Whole electrons as constraints: triplet LaF as its bond stretches, (8e, 9o)

The bond length is set to r = 2.1, 4.2, 5.3 and 6.7 Å. At each point H is the Coulomb Hamiltonian of 8 electrons in the 9 active orbitals of a ³A₁ CASSCF/def2-TZVP (core potential on La) solution, with 6 inner orbitals (4 a₁, 1 b₁, 1 b₂) kept full. This finite model is defined by its integrals in double precision, and its lower bounds say nothing about the continuum.

The active orbitals are rotated to diagonalize their Löwdin population on one side of the bond, A (La), assigned to A if that exceeds ½, and made natural within each side. At 6.7 Å, A has orbitals 1 and 2 of these (C2v labels), where outer means beyond the valence shells:
1 (a₁): σ on La; La 5d 86%, La 6s 13%
2 (a₁): La 5dδ
3 (b₁): F 2pπ
4 (b₂): F 2pπ
5 (a₁): F 2pσ
6 (a₁): outer F pσ
7 (b₁): outer F pπ
8 (b₂): outer F pπ
9 (a₂): outer F dδ

E(r) is H's lowest triplet eigenvalue, in millihartree (mEh) from −130.779 hartree, and the stretching energy is E(6.7 Å) − E(2.1 Å). Do the density-matrix lower bounds share out fractions of an electron, and what does it buy to forbid that?

Energy bounds are rounded outwards (lower ones down, upper ones up). The gaps and percentages that follow come from the printed numbers.

⟨H⟩ is linear in the one- and two-electron density matrices (the moments), so its minimum under conditions that every state obeys is a lower bound, here certified in interval arithmetic. The minimizing moments are called the optimum. With annihilators a, occupations n = a†a and their total N, ⟨B†B⟩ ≥ 0 for any linear combination B of monomials aa (D), a†a† (Q) or a†a (G). For aaa (T1) or a†aa (T2), the three-electron terms cancel in ⟨B†B + BB†⟩ ≥ 0. T2′ is ⟨B†B + CC†⟩ ≥ 0, where C is of type a†aa and B adds single annihilators to it. The moments are averaged over the triplet (Ψ's below, too), and obey the sum rules ⟨S²⟩ = 2 and ⟨X(N − 8)⟩ = 0 for X = 1 or a†a.

A count K, meaning a sum of occupations with integer coefficients, has integer eigenvalues, so ⟨(K − j)(K − j − 1)⟩ ≥ 0 for every whole j. This cut is linear in the moments. It says that if ⟨K⟩ has the fractional part f, then K's variance is at least f(1 − f), where G only asks for 0.

Full CI gives a numerically exact trial state Ψ, and a stretching energy of 237.382 mEh. Each lower bound below is followed by its gap to the trial energy, as a share of that. N_A counts the active electrons on A, and is listed by its mean and variance (rounded and uncertified). A ! marks a variance that no state could have.
r | E ≤ | N_A in Ψ | E ≥ by DQG | its N_A | E ≥ by DQG+T1+T2′ | its N_A
2.1 Å | −0.036 | 1.999, 0.001 | −4.52 (1.9%) | 2.003, 0.003 | −0.288 (0.11%) | 1.999, 0.001
4.2 Å | 166.881 | 2.002, 0.002 | 157.98 (3.7%) | 2.070, 0.004 ! | 166.443 (0.18%) | 2.006, 0.003 !
5.3 Å | 208.679 | 2.001, 0.001 | 193.43 (6.4%) | 2.161, 0.006 ! | 208.015 (0.28%) | 2.006, 0.001 !
6.7 Å | 237.346 | 2.000, 0.000 | 216.7 (8.7%) | 2.200, 0.006 ! | 236.574 (0.33%) | 2.005, 0.000 !
So at 6.7 Å, DQG and DQG+T1+T2′ share the charge between the sides as no state or mixture of states could.

At 6.7 Å, Ψ has the leading weights |112220000⟩ 0.972, |111211100⟩ 0.0055, |112111010⟩ 0.0055, |111120110⟩ 0.0055 (digits are occupations), and the mean occupations 1.00, 1.00, 1.98, 1.98, 1.98, 0.02, 0.02, 0.02, 0.00. The DQG optimum has 1.12, 1.08, 1.90, 1.90, 1.93, 0.03, 0.02, 0.02, 0.00. A search over coefficients 0 and ±1 now adds, at first one at a time, cuts that are violated by over 0.001 (n with no arrow counts both spins). Each line describes the optimum under the cuts above it, only the first few are shown, and a sum marked ≈ was taken before rounding. From DQG, each line's cut is the best of up to six tried, except an opening one for N_A.

From DQG, where E ≥ 216.7:
K = N_A = n₁ + n₂ has the mean 1.120 + 1.079 ≈ 2.200 and, from its terms' variances and covariances, the variance 0.106 + 0.073 + 2(−0.087) ≈ 0.006, below 0.200×0.800 = 0.160 (in Ψ, 2.000 and 0.000). Imposing ⟨(K − 2)(K − 3)⟩ ≥ 0 gives E ≥ 232.77, with 78% of the gap closed.
K = n₃ + n₄↓ + n₇ + n₈↓ + n₉ − n₁ − n₂ − n₆ has the mean 0.966 and the variance 0.022, below 0.966×0.034 = 0.033 (in Ψ, 0.981 and 0.029). Imposing ⟨K(K − 1)⟩ ≥ 0 gains next to nothing.
K = n₁ + n₂ + n₆↑ + n₇↑ has the mean 2.0301 and the variance 0.0214, below 0.0301×0.9699 = 0.0292 (in Ψ, 2.0187 and 0.0207). Imposing ⟨(K − 2)(K − 3)⟩ ≥ 0 gives E ≥ 233.11, with 79% of the gap closed so far.

From DQG+T1+T2′, where E ≥ 236.574:
K = N_A = n₁ + n₂ has the mean 2.0046 and the variance 0.0000, below 0.0046×0.9954 = 0.0046 (in Ψ, 2.0000 and 0.0000). Imposing ⟨(K − 2)(K − 3)⟩ ≥ 0 gives E ≥ 237.122, with 71% of the gap closed.

At 4.2 Å, the orbitals are 1 [σ on La, a₁], 2 [La 5dδ, a₁], 3 [F 2pπ, b₁], 4 [F 2pπ, b₂], 5 [F 2pσ, a₁], 6 [outer F pσ, a₁], 7 [outer F pπ, b₁], 8 [outer F pπ, b₂] and 9 [outer F dδ, a₂], with the first 2 on A. Ψ has the leading weights |112220000⟩ 0.966, |111211100⟩ 0.0064, |112111010⟩ 0.0064, |111120110⟩ 0.0055, and the mean occupations 1.00, 1.00, 1.98, 1.98, 1.97, 0.02, 0.02, 0.02, 0.00. The DQG optimum has 1.04, 1.03, 1.95, 1.95, 1.95, 0.03, 0.02, 0.02, 0.00.

From DQG, where E ≥ 157.98:
K = N_A = n₁ + n₂ has the mean 1.044 + 1.026 ≈ 2.070 and, from its terms' variances and covariances, the variance 0.042 + 0.027 + 2(−0.033) ≈ 0.004, below 0.070×0.930 = 0.065 (in Ψ, 2.002 and 0.002). Imposing ⟨(K − 2)(K − 3)⟩ ≥ 0 gives E ≥ 161.93, with 44% of the gap closed.
K = n₃ + n₄ + n₇ + n₈ + n₉ − n₁ − n₂ − n₆ has the mean 1.956 and the variance 0.020, below 0.956×0.044 = 0.042 (in Ψ, 1.973 and 0.041). Imposing ⟨(K − 1)(K − 2)⟩ ≥ 0 gives E ≥ 162.02, with 45% of the gap closed so far.
K = n₃↓ + n₄↓ + n₆↑ + n₇↓ + n₈↓ − n₂↓ − n₆↓ has the mean 1.496 and the variance 0.230, below 0.496×0.504 = 0.250 (in Ψ, 1.499 and 0.266). Imposing ⟨(K − 1)(K − 2)⟩ ≥ 0 gains next to nothing.
K = n₁ + n₂ + n₆↓ + n₇↓ has the mean 2.037 and the variance 0.025, below 0.037×0.963 = 0.036 (in Ψ, 2.024 and 0.027). Imposing ⟨(K − 2)(K − 3)⟩ ≥ 0 gives E ≥ 162.48, with 51% of the gap closed so far.

From DQG+T1+T2′, where E ≥ 166.443:
K = N_A = n₁ + n₂ has the mean 2.0061 and the variance 0.0025, below 0.0061×0.9939 = 0.0061 (in Ψ, 2.0023 and 0.0025). Imposing ⟨(K − 2)(K − 3)⟩ ≥ 0 gives E ≥ 166.584, with 32% of the gap closed.

The lower bounds after up to 113 such cuts each (at most 12 a round), with the share of each gap that the cut for N_A alone closes, and that all of them close (– if the search found none violated by over 0.001 at the start, or there was no gap):
r | DQG and cuts | N_A alone | all cuts | DQG+T1+T2′ and cuts | N_A alone | all cuts
2.1 Å | −3.98 (1.7%) | – | 12% | −0.288 (0.11%) | – | –
4.2 Å | 163.44 (1.4%) | 44% (E ≥ 161.93) | 61% | 166.584 (0.13%) | 32% (E ≥ 166.584) | 32%
5.3 Å | 205.15 (1.5%) | 68% (E ≥ 203.77) | 77% | 208.432 (0.10%) | 63% (E ≥ 208.432) | 63%
6.7 Å | 233.95 (1.4%) | 78% (E ≥ 232.77) | 84% | 237.122 (0.094%) | 71% (E ≥ 237.122) | 71%

At 6.7 Å, DQG with cuts (26 s, the whole search included) is still looser than DQG+T1+T2′ without (8.4 s). In this orbital space the stretching energy is at least 216.7 − (−0.036) = 216.736 mEh by DQG, and at least 237.122 − (−0.036) = 237.158 by DQG+T1+T2′ and cuts.